A Delsarte–Yudin test of an extended cyclic code of length 21 and dimension 6 over GF(3) as a ground state of 1/r⁶ on S⁴¹

N = 729 classical particles lie on the unit sphere in ℝ⁴², and r is the chord between two. The energy E sums 1/r⁶ over all 265356 pairs, and E₀ is its minimum. The candidate is the sequences of length 20 over GF(3) that obey the linear recurrence with characteristic polynomial z⁶ + z⁵ + 2z⁴ + z³ + z² + z + 2, each followed by its sum, with each symbol replaced by a vertex of an equilateral triangle centred at 0 and the whole vector normalized.

Bounds are rounded outwards (lower ones down, upper ones up). Unlike other decimals, differences from a bound (also as percentages) use its printed value.

Words that differ in w places have the inner product 1 − (1/14)w. The code is linear, and listing it gives each word's partners as 124 at w = 11, 100 at w = 12, 240 at w = 14, 120 at w = 15, 120 at w = 17, 20 at w = 18, 2 at w = 20, 2 at w = 21.

With t = x·y = 1 − r²/2, a pair has f(t) = 1/(2 − 2t)³. The zonal polynomials of S⁴¹ are P₁ = t, P₂ = (42t² − 1)/41, P₃ = (44t³ − 3t)/41, P₄ = (2024t⁴ − 264t² + 3)/1763, … Decimals are calculated from unrounded values, and then rounded.
t | partners n | f | P₂ | P₃ | P₄
−1/2 | 2 | 1/27 | 19/82 | −4/41 | 127/3526
−3/7 | 2 | 343/8000 | 47/287 | −747/14063 | 54723/4232963
−2/7 | 20 | 343/5832 | 17/287 | −58/14063 | −0.0028720
−3/14 | 120 | 343/4913 | 13/574 | 72/14063 | −0.0027537
−1/14 | 120 | 343/3375 | −11/574 | 68/14063 | 8191/8465926
0 | 240 | 1/8 | −1/41 | 0 | 3/1763
1/7 | 100 | 343/1728 | −1/287 | −103/14063 | −3709/4232963
3/14 | 124 | 343/1331 | 13/574 | −72/14063 | −0.0027537
So E/N = ½ Σ n f = 51.8569. The candidate's structure factors S_k = 1 + Σ n P_k are S₁ = 0, S₂ = 0, S₃ = 891/2009, S₄ = 0.80541, so it's a 2-design. Any configuration's S_k are sums of squares, and for h = Σ c_k P_k,
2E/N = 729c₀ − h(1) + Σ n (f − h) + Σ_(k≥1) c_k S_k.
A bound needs h ≤ f and c₁, c₂, … ≥ 0.

In an ideal 3-design, the 728 partners would have Σt = −1, Σt² = 229/14, Σt³ = −1. Gauss quadrature puts them at the roots of 9604t² + 574t − 215, that is at −0.1825, 0.1227, with weights 295.98, 432.02. Let h touch f nearby. The divided differences of f at −1/6, −1/6, 1/7, 1/7 are
order 0: 27/343, 27/343, 343/1728, 343/1728
order 1: 486/2401, 5461/14112, 2401/3456
order 2: 9817/16464, 4009/4032
order 3: 6049/4704
Newton's products expand as
t + 1/6 = 1/6 + P₁
(t + 1/6)² = 13/252 + (1/3) P₁ + (41/42) P₂
(t + 1/6)²(t − 1/7) = 1/1764 + (67/1386) P₁ + (82/441) P₂ + (41/44) P₃
So h = 0.143942 + 0.463335 P₁ + 0.82118 P₂ + (248009/206976) P₃. The slack f − h = (1/4704)(t + 1/6)²(t − 1/7)²(9017 − 14478t + 6049t²)/(1 − t)³ is nonnegative on [−1, 1). Hence E₀/N ≥ (729c₀ − h(1))/2 ≈ (729 × 0.143942 − 389215/148176)/2, and
51.153 ≤ E₀/N ≤ 51.857.

These bounds differ by 0.704, which is 45% of the 1.55 saved over random positions. Of the slack, 7.3% comes from t = −1/2, 3.8% from t = −3/7, 5.1% from t = −2/7, 3.6% from t = −3/14, 6.2% from t = −1/14, 18.5% from t = 0, 17.7% from t = 3/14 and 37.8% from S₃.

Lower degrees give 45.3 (degree 1, contacts at −0.001) and 47.5 (degree 2, contacts at −1, 0.021).